Sharing out the kinetic energy in H₁₂¹¹⁺ as a bicapped pentagonal antiprism

Nuclei 1–5 (charge 1) are at height z = 0.25, 0.425 from the z axis, at azimuths 0°, 72°, …, 288°; nuclei 6–10 (charge 1) are at height z = −0.25, 0.425 from the z axis, at azimuths 36°, 108°, …, 324°; nucleus 11 (charge 1) is at (0,0,0.75); nucleus 12 (charge 1) is at (0,0,−0.75). They are held fixed. An electron in ℝ³, at distances r₁, …, r₁₂ from them, has H = −½Δ − 1/r₁ − … − 1/r₁₂ in atomic units. How well do fragments of fewer than 12 nuclei bound its ground energy E from below?

Bounds are rounded outwards (lower ones down, upper ones up). Gaps, and the percentages of them closed, come from the printed bounds.

The point group D₅d makes the sites within {1–10} and {11,12} equivalent. The distances are
site | to 1–10 | to 11,12
1 | 0.4996 (×2), 0.565 (×2), 0.808 (×2), 0.850 (×2), 0.986 | 0.656, 1.09
11 | 0.656 (×5), 1.09 (×5) | 1.5

If H is an average of Hamiltonians with charges on fewer sites, E is at least the average of their ground energies, since H's ground state is a trial state for each of these fragments. If each fragment's weight is shared among its images under D₅d, it's enough to match the total charges 10 on {1–10} and 2 on {11,12}. Single atoms do best with charge 12 each and the weights 5/6 and 1/6, which gives E ≥ −72. For more sites, a search with linear programs picks weights, and charges in steps of 0.5. Beyond pairs it skips some sets of sites, favouring the most spread out. Pairs are certified in spheroidal coordinates, larger fragments by Birman–Schwinger.

With nearest-neighbour pairs:
−½Δ − 6/r₁ − 6/r₂ (sites 0.4996 apart) ≥ −32.81, weight 2/3
−½Δ − 6/r₁ − 6/r₁₁ (sites 0.656 apart) ≥ −28.87, weight 1/3
The charges add up: (2/3)(12) + (1/3)(6) = 10 on {1–10}; (1/3)(6) = 2 on {11,12}. So E ≥ −(2/3)(32.81) − (1/3)(28.87) ≥ −31.50.

With all pairs:
−½Δ − 6/r₁ − 6/r₈ (sites 0.986 apart) ≥ −24.55, weight 5/6
−½Δ − 6/r₁₁ − 6/r₁₂ (sites 1.5 apart) ≥ −22.05, weight 1/6
The charges add up: (5/6)(12) = 10 on {1–10}; (1/6)(12) = 2 on {11,12}. So E ≥ −(5/6)(24.55) − (1/6)(22.05) ≥ −24.14.

With triples:
−½Δ − 4/r₁ − 4/r₃ − 4/r₉ (sites 0.808, 0.850, 0.850 apart) ≥ −19.75, weight 7/13
−½Δ − 3.5/r₁ − 3.5/r₃ − 4/r₁₂ (sites 0.808, 1.09, 1.09 apart) ≥ −15.78, weight 2/13
−½Δ − 4/r₁ − 4/r₃ − 4.5/r₁₂ ≥ −18.80, weight 4/13
The charges add up: (7/13)(12) + (2/13)(7) + (4/13)(8) = 10 on {1–10}; (2/13)(4) + (4/13)(4.5) = 2 on {11,12}. So E ≥ −(7/13)(19.75) − (2/13)(15.78) − (4/13)(18.80) ≥ −18.85.

With quadruples:
−½Δ − 3/r₁ − 3/r₃ − 2.5/r₉ − 2/r₁₂ (sites 0.808, 0.850, 1.09, 0.850, 1.09, 0.656 apart) ≥ −14.85, weight 1/4
−½Δ − 3.5/r₁ − 3.5/r₃ − 3.5/r₉ − 2/r₁₂ ≥ −18.96, weight 3/4
The charges add up: (1/4)(8.5) + (3/4)(10.5) = 10 on {1–10}; (1/4)(2) + (3/4)(2) = 2 on {11,12}. So E ≥ −(1/4)(14.85) − (3/4)(18.96) ≥ −17.94.

All 12 nuclei together, with 17 Sturmian shells each, give −16.8050 ≤ E ≤ −16.8033 in 3.0 s. Gaps are measured from −16.8033.
fragments | site sets tried | lower | gap/(−E) | previous gap closed | added time
atoms | 2 | −72 | 328% | – | –
nearest-neighbour pairs | 2 | −31.50 | 87% | 73% | 0.2 s
all pairs | 8 | −24.14 | 44% | 50% | 0.6 s
triples | 4 | −18.85 | 12% | 72% | 13 s
quadruples | 4 | −17.94 | 6.8% | 44% | 20 s

By weight, the chosen pairs are 1.07 apart, against 0.774 over all 66 pairs. Searching again without one pair and its equivalents takes −24.14 to −25.20 for {1,8} and −24.31 for {11,12}. The pair bound lets each fragment choose its own state, with these uncertified moments:
state | ⟨−½Δ⟩ | ⟨1/r⟩ at 1–10 | ⟨1/r⟩ at 11,12
{1,8}, charges 6, 6 | 16.5 | 3.42 | –
{11,12}, charges 6, 6 | 17.8 | – | 3.32
all 12 | 3.8 | 1.80 | 1.32
On average they pay 16.7 of kinetic energy for 40.8 of attraction, where the real state pays 3.8 for 20.6.